Lowest energy at 5/2 flux quanta per cell in a square lattice with plane group p4gm

A spinless charge in the infinite plane has H = (−i∇ − A)² + V, with

V = 0.4 C₁ + 0.2 C₂ + 0.2 C₃ + 0.3 C₄
C₁ = cos x cos y
C₂ = cos 2x + cos 2y
C₃ = sin 2x sin y − sin x sin 2y
C₄ = cos 2x cos 2y

Lengths are in units of a/2π and energies of (2πħ/a)²/2m, for a square of side a. Reciprocal vectors G = (h, j) have integer entries, and |G|² = h² + j². The field B = curl A is uniform, and B times the cell's area is 2π × 5/2. Bound the bottom E₀ of the spectrum.

Bounds are rounded outwards (lower ones down, upper ones up) unless marked ≈, and the factors exp(−X/2) and √(1 − exp(−X)) below are rounded up. Percentages come from the printed numbers.

The cell's area is 4π², so B ≈ 0.3978874, and without V the Landau levels are (2n + 1)B. Term by term V ≥ −(0.4×1 + 0.2×2 + 0.2×2 + 0.3×1) = −1.5, and subdividing the cell proves V ≥ v = −0.542. Hence E₀ ≥ B + v ≥ −0.145. By the diamagnetic inequality, E₀ is also at least its value with no field, which plane waves put above −0.033. To mix the two, let K = (−i∇ − A)² ≥ B and write H = 0.8K + (0.2K + V). The bracket is at least the bottom of −0.2∇² + V, which plane waves put above −0.115. So E₀ ≥ 0.8B − 0.115 ≥ 0.203, better than either.

Let P project on the lowest Landau level. It turns a wave exp(iG·r) into exp(−X/2) times a unitary, with X = |G|²/2B. These are the waves of V and V²:

wave | G² | sum of coefficients' sizes ≤ | X | exp(−X/2) ≤
C₁ | 2 | 1 | 2.513 | 0.285
C₂ | 4 | 2 | 5.0265 | 0.082
C₃ | 5 | 2 | 6.28 | 0.044
C₄ | 8 | 1 | 10.1 | 0.007
C₅ = cos 3x cos y + cos x cos 3y | 10 | 2 | 12.6 | 0.002
C₇ = cos 4x + cos 4y | 16 | 2 | 20.1 | 0.001
C₈ = sin 4x sin y − sin x sin 4y | 17 | 2 | 21.4 | 0.001
C₉ = cos 3x cos 3y | 18 | 1 | 22.6 | 0.001
C₁₀ = cos 4x cos 2y + cos 2x cos 4y | 20 | 2 | 25.1 | 0.001
C₁₁ = sin 4x sin 3y − sin 3x sin 4y | 25 | 2 | 31.4 | 0.001
C₁₂ = cos 4x cos 4y | 32 | 1 | 40.2 | 0.001

So ‖PVP‖ ≤ 0.4×0.285 + 0.4×0.082 + 0.4×0.044 + 0.3×0.007 = 0.1665. Each wave leaks out of the level with amplitude √(1 − exp(−X)), so the squared coupling to higher levels is at most (0.4×0.959 + 0.4×0.997 + 0.4×1 + 0.3×1)² ≤ 2.198. It's also at most ‖PV²P‖, and
V² = 0.1225 + 0.2 C₁ + 0.09 C₂ − 0.08 C₃ + 0.12 C₄ + 0.16 C₅ + 0.0325 C₇ + 0.01 C₈ + 0.04 C₉ + 0.07 C₁₀ + 0.03 C₁₁ + 0.0225 C₁₂
makes that at most 0.1225 + 0.2×0.285 + 0.18×0.082 + 0.16×0.044 + 0.12×0.007 + 0.32×0.002 + 0.065×0.001 + 0.02×0.001 + 0.04×0.001 + 0.14×0.001 + 0.06×0.001 + 0.0225×0.001 ≤ 0.204. The two blocks of H are at least B − 0.1665 ≥ 0.2313 and 3B + v ≥ 0.6516. The 2×2 matrix with that diagonal and squared coupling 0.204 gives E₀ ≥ −0.057, which is no improvement. From above, the level's Gaussian state damps each wave by exp(−X). Centred at (0, 1)π, where C₁ ≈ −1.00, C₂ ≈ 2.00, C₃ ≈ 0 and C₄ ≈ 1.00, it gives E₀ ≤ 0.369.

The unitaries for (1, 0) and (0, 1) commute up to exp(±2πi × 2/5), so they reduce to 5×5 clock and shift matrices, times phases exp(iθ₁) and exp(iθ₂). Now let P keep N levels. At each θ, Ritz's method gives an upper bound. Any E < (2N + 1)B + v is a lower one if no eigenvalue falls below it on subtracting [PV²P − (PVP)²]/[(2N + 1)B + v − E] (Schur). The best state's energy is stationary in θ, so a grid of half-spacing δ misses it by at most ½Σ|V(G)|(|h| + |j|)²δ² ≈ 5.80δ², an allowance that the lower bounds include.

N | (2N + 1)B + v | E₀ ≥ | E₀ ≤ | width/(B − E₀) | allowance for θ | time
1 | 0.65 | 0.142 | 0.298 | 140% | 0.00079 | 1.2 s
2 | 1.45 | 0.244 | 0.298 | 48% | 0.00079 | 1.3 s
4 | 3.04 | 0.274 | 0.298 | 22% | 0.00079 | 2.1 s
8 | 6.22 | 0.2843 | 0.2901 | 5.2% | 0.00079 | 3.4 s
20 | 15.77 | 0.28570 | 0.28651 | 0.73% | 0.00079 | 16 s

So 0.28570 ≤ E₀ ≤ 0.28651, and the lattice lowers the energy by between 0.11137 and 0.11219. The table's percentages take B − E₀ as 0.11137. The lowest level's upper bound alone finds 90% of the proved 0.11137. At other fields:

flux quanta | B | E₀ | B − E₀
0 | 0 | [−0.033, −0.032] | [0.032, 0.033]
2 | 0.3183 | [0.206, 0.208] | [0.110, 0.113]
5/2 | 0.3978874 | [0.28570, 0.28651] | [0.11137, 0.11219]
6 | 0.9549 | [0.798, 0.799] | [0.155, 0.157]